Exactly solvable pieces for the spin-1/2 Heisenberg model on the Cairo pentagonal lattice, J = (1, 1/2)

Spins 1/2 sit on the infinite Cairo pentagonal lattice (the dual of the tiling 3².4.3.4). Its 2D cell has six sites (A1, A2, B1 to B4), and B2(0,−1) is B2 shifted by (0,−1) cells. Each cell's ten bonds form two symmetry classes:
class 1, J₁ = 1: A1–B1, A1–B2(0,−1), A1–B3, A1–B4, A2–B1(1,0), A2–B2, A2–B3, A2–B4(1,1) (making a connected net)
class 2, J₂ = 1/2: B1–B2, B3–B4(1,0) (making dimers)
H = Σ J Sᵢ·Sⱼ counts each bond once, with ħ = 1. Bound the ground-state energy per site, e.

Decimal bounds are rounded outwards (lower ones down, upper ones up). Gaps and percentages come from the printed numbers.

Let cₖ be the mean of ⟨S·S⟩ over class k. The classes have 4/3 and 1/3 bonds per site, so e = (4/3)c₁ + (1/6)c₂. An operator inequality on a small piece, averaged over its symmetry copies, constrains c₁ and c₂ in any state. Minimizing e under such constraints gives a lower bound. A piece's sites are numbered as listed, and a sum of spins shares its letter with its quantum number.

Single bonds allow −3/4 ≤ c₁, c₂ ≤ 1/4, so e ≥ −9/8, with the optimum c = (−3/4, −3/4).

Stars.
(a) On the three-arm star {B1, A1, B2, A2(−1,0)}, K = S₂+S₃+S₄ and T = S₁+K give S₁·K = (1/2)T(T+1) − (1/2)K(K+1) − 3/8, with minimum −5/4 at (K, T) = (3/2, 1) (next −3/4 at (1/2, 0), then 1/4 at (1/2, 1)). Its bonds 1–2, 1–4 (class 1) and 1–3 (class 2) give 2c₁ + c₂ ≥ −5/4, which the last optimum's −9/4 violates.
(b) On the four-arm star {A1, B1, B3, B4, B2(0,−1)}, K = S₂+S₃+S₄+S₅ and T = S₁+K give S₁·K = (1/2)T(T+1) − (1/2)K(K+1) − 3/8, with minimum −3/2 at (K, T) = (2, 3/2) (next −1 at (1, 1/2), then 0 at (0, 1/2)). Its four bonds of class 1 give 4c₁ ≥ −3/2, which the last optimum's −3 violates.
By (a) and (b), e = (1/6)(2c₁ + c₂) + (1/4)(4c₁) ≥ −5/24 − 3/8 = −7/12, now at c = (−3/8, −1/2).

Trial states give upper bounds.
Put B1, B2, B3 and B4 down and A1 and A2 up in every cell. Then 8 of 8 and 0 of 2 bonds are antiparallel, so c = (−1/4, 1/4) and e ≤ −7/24 < −0.2916.
On each antiparallel bond, with i up and j down, now apply exp(−2iθ SˣᵢSʸⱼ), and write s = sin θ, u = cos θ. These gates commute, and a partner of spin S shortens a site's mean spin by u^(2S). Summing 2S over a site's partners gives m = 4 (A1, A2) and 2 (B1, B2, B3, B4). With g = uᵐ⁻¹, a gated bond's ⟨S·S⟩ is multiplied by gᵢgⱼ + s(gᵢ + gⱼ), and any other's by u^(2S) for each partner that its ends don't share:
  c₁ = −(1/4)u⁴ − (1/4)su − (1/4)su³
  c₂ = (1/4)u⁴
At s = 0.38, c ≈ (−0.3461, 0.1830) and e ≤ −0.4309.
Or isolate the two-arm stars {A1, B1, B4} and {A2, B2, B3}, repeated in every cell. Rotation-averaged ground states make all other bonds vanish. On {A1, B1, B4}, K = S₂+S₃ and T = S₁+K give S₁·K = (1/2)T(T+1) − (1/2)K(K+1) − 3/8, with minimum −1 at (K, T) = (1, 1/2). So e ≤ (−2 × 1)/6 = −1/3 < −0.3333.

Each row keeps the pieces above it, except in the last column. Gaps run from the exact fractions above to the −0.4309 of the gated state, relative to its magnitude.
pieces added | inequalities kept for these pieces (the strongest for each left side) | e ≥ | gap | e ≥ from these and single bonds
single bonds | 4 | −1.1250 | 161% | −1.1250
stars | 3 | −0.5834 | 35% | −0.5834
Of the inequalities kept in all rows together, one isn't printed above, as no bound in the table needs it.

So −0.5834 ≤ e ≤ −0.4309. The gated state leaves slack 0.7408 in (a) and 0.1156 in (b). Multiplied by 1/6 and 1/4, that is 81% and 19% of the gap of 0.1525. With e ≤ −0.4309, the inequalities above force −0.375 ≤ c₁ ≤ −0.229.